Choosing N-representability conditions beyond P, Q and G: three C–H σ bonds and one unpaired electron of the radical cation of trimethylamine with its C1–N–C4–H11 dihedral at 90°

C₃H₉N⁺, the radical cation of trimethylamine (SMILES CN(C)C, with its heavy atoms numbered from the left), turned about its N–C4 bond so that the dihedral C1–N–C4–H11 is 90° (from 0°). Bond lengths in Å: C1–H5, C1–H6 1.10; C4–H11 1.09. We keep 7 electrons in 7 atom-centred combinations of ROHF/cc-pVDZ orbitals of the doublet, and freeze the other 26. They are 1 = sp(C4→H11), 2 = s(H11), 3 = sp(C1→H6), 4 = s(H6), 5 = sp(C1→H5), 6 = s(H5), 7 = p(N).

H = Σ h_pq E_pq + ½ Σ (pq|rs)(E_pq E_rs − δ_qr E_ps), where E_pq = a_p†a_q + b_p†b_q, and a and b annihilate up and down electrons. Our bounds are for this finite model, defined by these rounded integrals, with h_pq = h_qp, (pq|rs) = (qp|rs) = (rs|pq) and all others zero. Repulsion integrals under 2 were replaced by their mean field. All energies are in millihartree.
h11 = −2326, h22 = −1992, h33 = −2885, h44 = −2284, h55 = −2899, h66 = −2330, h77 = −2451, h12 = −427, h13 = −6, h14 = 5, h15 = 2, h16 = −2, h17 = 112, h23 = 5, h24 = −7, h25 = 2, h26 = −6, h27 = −1, h34 = −399, h35 = −123, h36 = −69, h37 = −76, h45 = −73, h46 = −25, h47 = 9, h56 = −402, h57 = 75, h67 = −2
(11|11) = 804, (11|22) = 502, (11|33) = 203, (11|44) = 179, (11|55) = 206, (11|66) = 189, (11|77) = 319, (22|22) = 810, (22|33) = 168, (22|44) = 146, (22|55) = 177, (22|66) = 179, (22|77) = 237, (33|33) = 799, (33|44) = 498, (33|55) = 648, (33|66) = 378, (33|77) = 314, (44|44) = 807, (44|55) = 378, (44|66) = 268, (44|77) = 234, (55|55) = 799, (55|66) = 498, (55|77) = 314, (66|66) = 806, (66|77) = 234, (77|77) = 680
(12|12) = 16, (17|17) = 2, (34|34) = 17, (35|35) = 66, (36|36) = 6, (37|37) = 2, (45|45) = 6, (56|56) = 17, (57|57) = 2
(11|12) = 5, (11|14) = 4, (11|16) = −2, (11|17) = 8, (11|26) = −2, (11|45) = 2, (11|56) = 2, (11|67) = −2, (22|12) = 32, (22|14) = 2, (22|17) = 3, (22|25) = 2, (22|26) = −4, (22|45) = 2, (22|56) = 3, (22|67) = −2, (33|12) = −2, (33|34) = 5, (33|35) = 30, (33|36) = 17, (33|37) = −8, (33|45) = 6, (33|46) = −6, (33|47) = 3, (33|56) = −22, (33|57) = 3, (44|12) = −2, (44|24) = −2, (44|34) = 32, (44|35) = 26, (44|36) = 12, (44|37) = −4, (44|45) = −16, (44|46) = −7, (44|47) = 5, (44|56) = −7, (55|27) = −2, (55|34) = −22, (55|35) = 31, (55|36) = 6, (55|37) = −2, (55|45) = 17, (55|46) = −6, (55|56) = 5, (55|57) = 10, (55|67) = −2, (66|12) = 2, (66|26) = −3, (66|27) = −2, (66|34) = −7, (66|35) = 26, (66|36) = −16, (66|45) = 12, (66|46) = −7, (66|56) = 32, (66|57) = 5, (66|67) = −4, (77|12) = −4, (77|17) = 3, (77|27) = −5, (77|34) = −4, (77|35) = −17, (77|36) = 5, (77|37) = −2, (77|45) = 5, (77|47) = 4, (77|56) = −4, (77|57) = 2, (77|67) = −4
(34|35) = 7, (34|45) = −2, (35|36) = −5, (35|45) = −5, (35|56) = 7, (35|57) = 2, (36|56) = −2

How cheaply can we bound the energy E of the lowest doublet to within 0.2? The variational 2-RDM (two-electron reduced density matrix) lower bound, or bootstrap, is a semidefinite program. Its unknowns are the one- and two-body moments (expectation values), and it minimizes ⟨H⟩ under conditions that the true state meets. The moments that it finds, the minimizer, need not be those of any state. They can be taken real, and averaged over spin rotations. For an open shell, averaging over rotations makes the program smaller but the bound weaker. We start with the sum rules ⟨N⟩ = 7, ⟨E_pq N⟩ = 7⟨E_pq⟩ and ⟨S²⟩ = ¾, and with ⟨O†O⟩ ≥ 0 for every O that removes two electrons (the P condition), adds two (Q) or moves one (G). At each step we try further conditions, going on to larger ones, up to a limit, if none gains much. We shortlist them by their results, and from that list keep the cheapest that meets the target, or else the cheapest that gains at least nine tenths as much as the best.

For orbital 1, say, α1 = a1†a1, β1 = b1†b1, α1′ = 1 − α1, n1 = E11, S1 is its spin, and s1 projects on single occupation. A configuration lists the number of electrons in each orbital. The upper bound comes from a trial state, here the lowest doublet eigenvector, at −13038.747. Its main configurations, with their weights rounded down, are 1111111 17.3%, 1111201 8.8%, 2011111 8.8%, 1120111 8.8%, 2020111 4.4%, 2011201 4.3%. Numbers are computed in floating point unless they are called proved. Proved bounds are rounded outwards. Unproved energies and gains can be off by 1 in their last digit, as we round them so that they add up. Working uses the printed numbers, an expectation value given without working uses the unrounded moments, and a 0 may be a small number rounded.

Step 1. P, Q and G give −13043.165, which leaves a gap of 4.418. We show a few of the moments, rounded, in units of 10⁻⁵. We mostly pick ones that differ a lot from the trial state's, or that a test below depends on.
moment | meaning | trial state | minimizer
S1·S2 | spin correlation of sp(C4→H11) and s(H11) | −41518 | −41577
S1·S7 | spin correlation of sp(C4→H11) and p(N) | −2440 | −3103
S5·S7 | spin correlation of sp(C1→H5) and p(N) | −1918 | −2610
E75 | an electron from sp(C1→H5) to p(N) | −16383 | −17658
E74n7 | an electron from s(H6) to p(N), times electrons in p(N) | 7409 | 6352
E21E71 | electrons from sp(C4→H11) to s(H11) and from sp(C4→H11) to p(N) | −8617 | −8756
E73E57 | electrons from sp(C1→H6) to p(N) and from p(N) to sp(C1→H5) | −2505 | −8917
Against the trial state, the minimizer changes the terms of H that move no electrons by −4.96. Among the others, it saves most on moving an electron from sp(C1→H5) to p(N) (−2.31), then an electron from sp(C1→H6) to p(N) (−2.24), then an electron from sp(C4→H11) to p(N) (−1.33).

Erdahl's T1 condition is ⟨O†O + OO†⟩ ≥ 0 for any sum O of products of three annihilators. The three-body terms cancel. T2 is like T1, but for products of a creator followed by two annihilators. The negative eigenvalues of the whole T1 matrix, over spin orbitals, add up to −13658 in those units, with most weight on products of the orbitals 347 (11%), 567 (11%), 127 (8%) and 456 (3%). Those of T2 add up to −65642, led by 7†34 (2%), 7†56 (2%), 7†12 (2%) and 4†47 (2%).

To find the numbered tests, we scan thousands of simple inequalities at the minimizer, and pick a few that it breaks, favouring short ones with a large estimated gain.

(1) This tests the amplitude for moving two electrons from sp(C4→H11) to s(H11) and p(N) with the T2 operators u = b2†a1a2, v = b1†a2a7 and w = b7†a1a7, writing (u,v) for ⟨u†v + vu†⟩.
(u,u) = ⟨α1α2β2′ + α1′α2′β2⟩ = ⟨β2 + α1α2 − α1β2 − α2β2⟩ = 41995 + 488 − 28206 − 13252 = 1025
(v,v) = ⟨β1′α2α7 + β1α2′α7′⟩ = ⟨β1 − β1α2 − β1α7 + α2α7⟩ = 57077 − 28206 − 30501 + 22751 = 21121
(w,w) = ⟨α1α7β7′ + α1′α7′β7⟩ = ⟨β7 + α1α7 − α1β7 − α7β7⟩ = 52621 + 28433 − 30501 − 6685 = 43868
(u,v) = ⟨a7†b2†b1a1⟩ = −4378
(u,w) = ⟨−a2†b7†b2a7⟩ = 1669
(v,w) = ⟨−a2†b7†b1a1⟩ = 4378
For O = 18u + 4v − w, (O,O) = 324(1025) + 16(21121) + 43868 + 144(−4378) − 36(1669) − 8(4378) = −11636, which is impossible. The trial state gives 4848.

(2) This tests the amplitude for moving an electron from s(H6) to p(N) with the T1 operators u = a3a4b7, v = a3a7b7 and w = a4b5a7.
(u,u) = ⟨α3α4β7 + α3′α4′β7′⟩ = ⟨1 − α3 − α4 − β7 + α3α4 + α3β7 + α4β7⟩ = 387
(v,v) = ⟨α3α7β7 + α3′α7′β7′⟩ = ⟨1 − α3 − α7 − β7 + α3α7 + α3β7 + α7β7⟩ = 3741
(w,w) = ⟨α4β5α7 + α4′β5′α7′⟩ = ⟨1 − α4 − β5 − α7 + α4β5 + α4α7 + β5α7⟩ = 26358
(u,v) = ⟨−a7†a4 + a7†a4α3 + a7†a4β7⟩ = −1496
(u,w) = ⟨a7†b5†b7a3⟩ = −3029
(v,w) = ⟨−a3†b7†b5a4⟩ = 4558
For O = 17u + 5v + w, (O,O) = 289(387) + 25(3741) + 26358 + 170(−1496) + 34(−3029) + 10(4558) = −80000, which is impossible. The trial state gives 73345. Mixing in 80000/153345 ≈ 52% of the trial state would repair it, so alone it can close at most that much of the gap.

T2′ extends T2 by letting each of its two squares add its own single annihilators, on any of the same orbitals, to O. Braces limit O to some orbitals. Three sets in braces give the orbitals for each of O's three factors. We can ask that a few orbitals have a positive reduced density matrix, with only the electron numbers and spins that the other orbitals can complete. Its higher moments are new unknowns, shared with any other condition on those orbitals.
A condition's cost is its number of Lagrange multipliers: one for an equation or inequality, and r(r + 1)/2 for each spin block with r rows, which makes 3724 for P, Q and G. Its least eigenvalue is that of its matrix at the current minimizer, in the moments' units, with a row for each distinct product of operators. Its gain is the rise in the bound when we add it and solve again. A density matrix has a row for each allowed state. Higher moments are chosen to make the least eigenvalue as large as possible, even where kept conditions share them.
To search for good orbitals for a type of condition, we estimate the gains of many choices, solve with up to three of the most promising, and list the best. Other candidates may just take the orbitals of a numbered test. In all we solve with 21 conditions, and list 11.
condition | cost | least eigenvalue | gain
(2) alone | 1 | – | 0.208
(2) with any coefficients | 6 | −255 | 0.211
T1 on {1,2,7} | 37 | −275 | 0.360
T2 on {7}†{4,6}{3,5,7} | 99 | −340 | 0.152
density matrix of {3,4,7} | 105 | −34 | 0.521
density matrix of {1,2,7} | 105 | −30 | 0.488
T2′ on {4,7}†{3,5}{4,7} | 336 | −373 | 0.349
density matrices of {1,2,3}, {1,2,7}, {3,4,7} and {5,6,7} | 420 | −34 | 1.501
T1 on {3,5,6}{4,5,7}{3,4,6,7} | 721 | −486 | 1.836
T2 on {4,6,7}†{3,5}{4,6,7} | 837 | −383 | 0.519
T1 on {3,4,5,6,7} | 875 | −490 | 2.011
We keep T1 on {3,5,6}{4,5,7}{3,4,6,7}, and the gap falls to 2.582.

Step 2. The unit is now 10⁻⁴.
moment | meaning | trial state | minimizer
S2·S7 | spin correlation of s(H11) and p(N) | 220 | 272
S3·S7 | spin correlation of sp(C1→H6) and p(N) | −185 | −233
E71 | an electron from sp(C4→H11) to p(N) | −1855 | −1919
E73 | an electron from sp(C1→H6) to p(N) | 1614 | 1705
E72n7 | an electron from s(H11) to p(N), times electrons in p(N) | −863 | −764

The negative eigenvalues of T1 add up to −1118, led by 127 (10%), 347 (8%), 567 (6%) and 156 (4%). Those of T2 add up to −5162, led by 7†12 (2%), 2†12 (2%), 2†27 (2%) and 7†34 (2%).

(3) This tests the amplitude for moving an electron from s(H11) to p(N) with the T1 operators u = a1a2b7, v = a1a7b7 and w = a2a7b7.
(u,u) = ⟨α1α2β7 + α1′α2′β7′⟩ = ⟨1 − α1 − α2 − β7 + α1α2 + α1β7 + α2β7⟩ = 24
(v,v) = ⟨α1α7β7 + α1′α7′β7′⟩ = ⟨1 − α1 − α7 − β7 + α1α7 + α1β7 + α7β7⟩ = 341
(w,w) = ⟨α2α7β7 + α2′α7′β7′⟩ = ⟨1 − α2 − α7 − β7 + α2α7 + α2β7 + α7β7⟩ = 338
(u,v) = ⟨−a7†a2 + a7†a2α1 + a7†a2β7⟩ = 126
(u,w) = ⟨a7†a1 − a7†a1α2 − a7†a1β7⟩ = 54
(v,w) = ⟨−a2†a1 + a2†a1α7 + a2†a1β7⟩ = 207
For O = 8u − 3v + w, (O,O) = 64(24) + 9(341) + 338 − 48(126) + 16(54) − 6(207) = −1483, which is impossible. The trial state gives 524.

Doublet or quartet limits O to that spin.
We solve with 12 conditions, and list 8.
condition | cost | least eigenvalue | gain
T1 on {7}{1,2}{2,7} | 16 | −37 | 0.447
T1 on {1,2,7} | 37 | −37 | 0.497
density matrices of {1,2,3}, {1,2,4}, {1,2,7} and {3,4,7} | 420 | −3.3 | 0.686
T2 on {1,2,5,7}†{1,7}{1,2,7} | 606 | −38 | 0.631
quartet T1 | 630 | −15 | 0.538
T1 on {3,4,5,6,7} | 875 | −9.9 | 0.175
T1 on {1,2,3,5,7} | 875 | −45 | 0.877
T1 on {2,7}{2,3,5}{1,4,6,7} | 1014 | −46 | 1.031
The last addition has raised the gain of T1 on {1,2,7} from 0.360 to 0.497. We keep T1 on {2,7}{2,3,5}{1,4,6,7}, and the gap falls to 1.551.

Step 3.
moment | meaning | trial state | minimizer
S1·S7 | spin correlation of sp(C4→H11) and p(N) | −244 | −277
S2·S7 | spin correlation of s(H11) and p(N) | 220 | 243
S5·S7 | spin correlation of sp(C1→H5) and p(N) | −192 | −214
E71 | an electron from sp(C4→H11) to p(N) | −1855 | −1899
E73 | an electron from sp(C1→H6) to p(N) | 1614 | 1668

The negative eigenvalues of T1 add up to −678, led by 347 (5%), 256 (5%), 156 (4%) and 567 (4%). Those of T2 add up to −3074, led by 2†12 (2%), 6†56 (2%), 5†56 (2%) and 1†12 (2%).

We solve with 13 conditions, and list 6.
condition | cost | least eigenvalue | gain
density matrices of {1,2,3}, {1,2,4}, {1,2,5} and {1,2,7} | 420 | −0.51 | 0.139
T1 on {1,7}{1,2,6}{2,4,6,7} | 480 | −13 | 0.095
T1 on {1,2,4,6,7} | 875 | −14 | 0.105
T1 on {1,2,3,5,7} | 875 | −5.7 | 0.106
density matrix of {3,4,5,6} | 943 | −0.25 | 0.350
T2′ on {3,5,6}†{4,6}{3,5,6} | 981 | −2.9 | 0.050
The last addition has cut the gain of T1 on {1,2,3,5,7} from 0.877 to 0.106. We keep the density matrix of {3,4,5,6}, and the gap falls to 1.201.

Step 4.
moment | meaning | trial state | minimizer
s1 | sp(C4→H11) singly occupied | 5715 | 5726
S1·S7 | spin correlation of sp(C4→H11) and p(N) | −244 | −271
S4·S6 | spin correlation of s(H6) and s(H5) | 108 | 129
E71 | an electron from sp(C4→H11) to p(N) | −1855 | −1891
E21E71 | electrons from sp(C4→H11) to s(H11) and from sp(C4→H11) to p(N) | −862 | −882
Against the trial state, the minimizer changes the terms of H that move no electrons by −1.27. Among the others, it saves most on moving an electron from sp(C4→H11) to p(N) (−0.88), then an electron from sp(C1→H6) to p(N) (−0.72), then an electron from sp(C1→H5) to p(N) (−0.71).

The negative eigenvalues of T1 add up to −533, led by 256 (5%), 156 (4%), 127 (4%) and 347 (4%). Those of T2 add up to −2551, led by 2†12 (3%), 6†56 (2%), 1†12 (2%) and 5†56 (2%).

(4) This tests the amplitude for moving two electrons from sp(C4→H11) to s(H11) and p(N) with the T1 operators u = a1b1a2 and v = a2b2a7.
(u,u) = ⟨α1β1α2 + α1′β1′α2′⟩ = ⟨1 − α1 − β1 − α2 + α1β1 + α1α2 + β1α2⟩ = 10000 − 5709 − 5709 − 4198 + 2846 + 48 + 2816 = 94
(v,v) = ⟨α2β2α7 + α2′β2′α7′⟩ = ⟨1 − α2 − β2 − α7 + α2β2 + α2α7 + β2α7⟩ = 10000 − 4198 − 4198 − 5248 + 1324 + 2260 + 2101 = 2041
(u,v) = ⟨−a7†b2†b1a1⟩ = 441
For O = 14u − 3v, (O,O) = 196(94) + 9(2041) − 84(441) = −251, which is impossible. The trial state gives 220.

We solve with 26 conditions, and list 12. From a long list like this one we also drop some at random, but never the best of all.
condition | cost | least eigenvalue | gain
T1 on {2}{1,2}{1,7} | 16 | −2.1 | 0.022
T1 on {1,2,7} | 37 | −3.9 | 0.042
density matrices of {1,2,3} and {1,2,7} | 210 | −0.51 | 0.129
T1 on {1,2,5,7} | 220 | −4.4 | 0.067
T2′ on {1,2,7} | 606 | −6.9 | 0.072
T1 on {1,2,3,5,7} | 875 | −5.5 | 0.110
density matrix of {1,2,5,7} | 943 | −0.16 | 0.185
T2 on {1,2,5,6} | 2380 | −32 | 0.003
T1 on {1,3,4,5,6,7} | 2695 | −7.9 | 0.207
T2′ on {2,5,6,7}†{1,2,5,6}{1,5,6,7} | 6073 | −53 | 0.120
all of T1 | 6958 | −28 | 0.508
quartet T2 | 10878 | −21 | 0.390
We keep all of T1, and the gap falls to 0.693.

Step 5.
moment | meaning | trial state | minimizer
S1·S7 | spin correlation of sp(C4→H11) and p(N) | −244 | −263
S3·S6 | spin correlation of sp(C1→H6) and s(H5) | −109 | −123
S4·S6 | spin correlation of s(H6) and s(H5) | 108 | 122
E71 | an electron from sp(C4→H11) to p(N) | −1855 | −1872
E75 | an electron from sp(C1→H5) to p(N) | −1638 | −1660

The negative eigenvalues of T2 add up to −244, led by 2†12 (7%), 4†34 (5%), 1†12 (5%) and 1†22 (5%).

condition | cost | least eigenvalue | gain
T2 on {1,3,4,5,6,7}†{3,4,5,6,7}{3,4,5,6,7} | 13155 | −3.3 | 0.134
T2′ on {2,3,4,5,6,7}†{3,4,6,7}{3,4,5,6,7} | 14076 | −8.3 | 0.374
We keep T2′ on {2,3,4,5,6,7}†{3,4,6,7}{3,4,5,6,7}, and the gap falls to 0.319.

Step 6.
moment | meaning | trial state | minimizer
S1·S3 | spin correlation of sp(C4→H11) and sp(C1→H6) | 2 | 8
S2·S3 | spin correlation of s(H11) and sp(C1→H6) | −6 | −13
S2·S5 | spin correlation of s(H11) and sp(C1→H5) | −6 | −13
E71 | an electron from sp(C4→H11) to p(N) | −1855 | −1867
E75 | an electron from sp(C1→H5) to p(N) | −1638 | −1648

The negative eigenvalues of T2 add up to −178, led by 2†12 (10%), 1†12 (8%), 1†22 (8%) and 2†11 (6%).

We solve with 9 conditions, and list 7.
condition | cost | least eigenvalue | gain
density matrix of {1,2,5,7} | 943 | −0.04 | 0.063
density matrices of {1,2,3,7} and {1,2,5,7} | 1886 | −0.04 | 0.083
quartet T2 | 10878 | −1.1 | 0.008
T2 on {1,2,4,5,6,7}†{1,2,5,6,7}{1,2,5,6,7} | 13155 | −6.1 | 0.026
T2′ on {2,3,4,7}†{2,3,4,5,7}{1,2,3,4,5,7} | 13458 | −13 | 0.057
T2 on {1,2,3,4,5,6,7}†{1,2,3,4,6,7}{1,2,3,4,6,7} | 37443 | −17 | 0.056
all of T2 | 69874 | −20 | 0.108
We keep all of T2, and the gap falls to 0.211.

We stop here, as the conditions have grown too costly.

These six additions cost 93586, and fall short of the target. Leaving out each addition in turn would lose 0.000, 0.000, 0.005, 0.007, 0.080 and 0.108. For comparison, P, Q and G would leave 0.848 with all of T1 at a cost of 6958, or 0.056 with all of T2′ at a cost of 74781.

For the member of the multiplet with Sz = S, which S₊ annihilates, instead of the average over rotations, P, Q and G alone would cost 10675 and leave an energy gap of 1.613.

For the conditions that we kept, the Lagrange multipliers write H as a constant plus terms with nonnegative expectation values (a sum-of-squares certificate, too long to print). Rounding them and the trial state, checking in exact arithmetic and rounding the result outwards proves −13038.958 ≤ E ≤ −13038.746.
Evaluating the certificate in the trial state shows where the remaining gap is, rounded so as to add up: 0.006 in P, 0.012 in Q, 0.031 in G, 0.006 in the density matrix of {3,4,5,6}, 0.014 in all of T1, 0.046 in T2′ on {2,3,4,5,6,7}†{3,4,6,7}{3,4,5,6,7} and 0.096 in all of T2. The other conditions have under 0.001 each.